The low levels of an electron and 7 charges in a centred octahedron

Centre 1 (charge 10) is at the origin; centres 2–7 (charge −1) are 2 from the origin along ±x, ±y and ±z. They are held fixed. An electron in ℝ³, at distances r₁, …, r₇ from them, has H = −½Δ − 10/r₁ + 1/r₂ + … + 1/r₇ in atomic units. Which levels lie below −1.62, and in what order?

Bounds are rounded outwards (lower ones down, upper ones up). Gaps come from the printed bounds, as does the estimate's percentage error, which is rounded down.

The point group Oh makes the sites within {2–7} equivalent. Its 10 symmetry sectors are named here by a function that belongs to each, about the centroid, (s) being the invariant one; (x²−y²) is 2-fold, and (x,y,z) and (xy) are 3-fold. The second level of (s) is called 2(s). One s orbital on each of the 7 sites spans 2×(s), (x,y,z) and (x²−y²).

Charge 10 alone has shells at −50, −25/2 and −50/9, and the others add 3.00 at its site. First-order perturbation theory within each shell is uncertified, and its states, described in brackets, needn't resemble the true ones. Matched to each sector's levels by rank, it puts 1(s) (1s) near −47.00, 2(s) (2s) near −9.500, 1(x,y,z) (2p) near −9.500, 1(xy) (3d) near −2.608, 3(s) (3s) near −2.582, 2(x,y,z) (3p) near −2.573 and 1(x²−y²) (3d) near −2.493.

By Birman–Schwinger, the levels below −(1.8)²/2 are as many as the eigenvalues above 1.8 of Σ ZᵢPᵢₙ/n, where Zᵢ is site i's charge and Pᵢₙ projects on its shell n of Sturmians (hydrogen orbitals with exponent 1.8) in the inner product of −½Δ + 1.62. Past shell N, 0 ≤ 1/n ≤ 1/(N+1). The count is largest with 1/(N+1) for the charge 10 and 0 for the negative ones, and smallest the other way round. The larger count is finite once 10/(N+1) < 1.8, from N = 5 on. Interval arithmetic gives these numbers of levels in each sector, and of states in all:
N | (s) | (x,y,z) | (xy) | (x²−y²) | others | states | time
2 | ≥2 | ≥1 | ≥0 | ≥0 | ≥0 | ≥5 | 7 ms
3 | ≥2 | ≥1 | ≥0 | ≥0 | ≥0 | ≥5 | 8 ms
4 | ≥2 | ≥1 | ≥1 | ≥0 | ≥0 | ≥8 | 10 ms
6 | 2–3 | 2 | 1 | 1 | 0–1 | 13–15 | 40 ms
8 | 3 | 2 | 1 | 1 | 0 | 14 | 70 ms
So exactly 14 states, not counting spin, lie below −1.62.

Moving the exponent from 1.8 until a count changes encloses each level E.
level | N=4 (90 ms) | N=8 (0.2 s) | N=15 (2.6 s) | functions | last gap/(−E)
1(s) | [−50.1, −38.7] | [−50.0, −43.5] | [−48.6, −45.9] | 274 | 6%
2(s) | [−12.3, −6.8] | [−10.1, −8.2] | [−9.93, −8.97] | 274 | 11%
3(s) | [−3.98, −1.23] | [−3.06, −1.85] | [−2.76, −2.23] | 274 | 24%
1(x,y,z) | [−12.5, −7.0] | [−11.2, −8.8] | [−9.89, −9.35] | 628 | 6%
2(x,y,z) | [−4.20, −1.24] | [−3.17, −1.96] | [−2.97, −2.38] | 628 | 25%
1(xy) | [−4.91, −1.65] | [−3.58, −2.37] | [−2.78, −2.57] | 544 | 8%
1(x²−y²) | [−4.95, −1.28] | [−3.52, −2.21] | [−2.70, −2.45] | 438 | 10%
Of 17 pairs of levels in different sectors, these columns order 10, 10 and 10. N = 15 proves 1(s) < (2(s), 1(x,y,z), overlapping) < (2(x,y,z), 1(xy), 3(s), 1(x²−y²), not fully ordered).

The counts are also what Lehmann's method needs. If (H−λ)(H+1.62) is negative on the span of m independent trial functions of a sector, the top m of its counted levels lie above λ. With Ritz's upper bounds, even-tempered s, p, d and f Gaussians of that symmetry give
1(s) in [−47.0027, −46.9999], 2(s) in [−9.5029, −9.4998] and 3(s) in [−2.6165, −2.6082] (96 functions, 9.3 s);
1(x,y,z) in [−9.5013, −9.4998] and 2(x,y,z) in [−2.6010, −2.5936] (113 functions, 39 s);
1(xy) in [−2.628, −2.612] (54 functions, 20 s);
1(x²−y²) in [−2.521, −2.503] (84 functions, 40 s).
Taking the better of each pair of bounds, 1(s) < (2(s), 1(x,y,z), overlapping) < (1(xy), 3(s), overlapping) < 2(x,y,z) < 1(x²−y²).

Among the pairs of levels in different sectors that the first-order estimate orders, these bounds confirm 15 and reverse none. The estimate −2.582 for 3(s) is at least 1.0% too high.

With all lengths times 1.5, N = 15 gives 1(s) in [−50.0, −46.3], 2(s) in [−10.83, −9.86], 1(x,y,z) in [−11.19, −10.21], 1(xy) in [−3.86, −3.48], 3(s) in [−3.70, −3.17], 2(x,y,z) in [−3.92, −3.28] and 1(x²−y²) in [−3.85, −3.46]. These enclosures don't show that any pair changes order.